Two equal rooms joined by one door

The hard box 0 < x < 6, 0 < y < 3 has a thin hard wall at x = 3, open for 0 < y < 1. Bound the lowest levels of the continuum −∇².

Bounds, including those on the lowest level's shift, are rounded outwards (lower ones down, upper ones up). Gaps and the shift come from the printed numbers.

Without the wall, the first levels are 5π²/36 = 1.371 and 2π²/9 = 2.193245. With the door shut, the first is 2π²/9 = 2.193245. At energy E, the mode sin qy with q = mπ/3 has κ = √(q² − E), and with unit value at the wall and zero at both ends, its slope drops there by D = 2κ coth 3κ.

Weinstein's method lowers the levels by relaxing ψ = 0 on the wall to the single condition ∫gψ dy = 0. Take g = 3 on (1, 1.25) and 1 on (1.25, 3), so that G = ∫g sin qy dy = [3 cos(q) − 2 cos(5q/4) − cos(3q)]/q. At E = 2.11:

m | κ | D | G | G²/D ≤
1 | 1.00667i | −16.48 | 1.893 | −0.2174
2 | 1.5088 | 3.018 | −0.3667 | 0.0446
3 | 2.7856 | 5.571 | −0.186 | 0.0063
4 | 3.929 | 7.858 | −0.8356 | 0.0889
5 | 5.030 | 10.06 | 0.109 | 0.0012
6 | 6.113 | 12.23 | 0.318 | 0.0083
7 | 7.185 | 14.37 | 0.605 | 0.0255
8 | 8.251 | 16.50 | −0.179 | 0.0020
9 | 9.312 | 18.62 | −0.362 | 0.0071
10 | 10.37 | 20.74 | −0.404 | 0.0079

The later terms add at most 0.0190, for a total of at most −0.0066. A negative total means that the constraint removes the one level below E, so λ₁ ≥ 2.11. From above, let ψ solve −∇²ψ = Eψ in each room. Across the door it is piecewise linear, with 0 at the ends and 1 at 0.5. Its transform is F = [4 sin(q/2) − 2 sin(q)]/q². At E = 2.16:

m | κ | D | F | F²D ≤
1 | 1.031202i | −42.95 | 0.2443 | −2.563
2 | 1.492 | 2.985 | 0.395 | 0.466
3 | 2.7766 | 5.553 | 0.4053 | 0.913
4 | 3.9225 | 7.8450 | 0.29615 | 0.689
5 | 5.025 | 10.05 | 0.1361 | 0.187
7 | 7.182 | 14.36 | −0.0695 | 0.070
8 | 8.248 | 16.50 | −0.074 | 0.091
9 | 9.309 | 18.62 | −0.045 | 0.038
10 | 10.37 | 20.74 | −0.016 | 0.006
11 | 11.425 | 22.85 | −0.002 | 0.001

The modes that the table skips have F = 0. The later terms add at most 0.055, for a total of at most −0.047. This has the sign of ∫|∇ψ|² − Eψ², so λ₁ ≤ 2.16. With several functions of each kind the sums become matrices, whose negative eigenvalues count the levels. The first row below starts afresh, with a constant g on each piece of wall and a single hat function in each door, and later rows subdivide these, most finely near the wall's tips. Levels that the first row already fixes to within 0.05% are left out.

functions g, ψ | λ₁ | λ₃ | λ₄ | λ₁'s gap/shift | time
1, 1 | 2.064 to 2.160 | 4.33 to 5.20 | 5.432 to 5.484 | 186% | 90 ms
4, 2 | 2.131 to 2.149 | 5.026 to 5.124 | 5.459 to 5.483 | 35% | 90 ms
7, 5 | 2.1394 to 2.1431 | 5.057 to 5.083 | 5.478 to 5.483 | 7.2% | 0.1 s
14, 12 | 2.14121 to 2.14152 | 5.069 to 5.072 | 5.481 to 5.483 | 0.60% | 0.2 s

The shift of λ₁ from the shut room is 0.05172 to 0.05204, and the table divides by the first. This shift is also the splitting from the lowest odd state, since that ignores the door.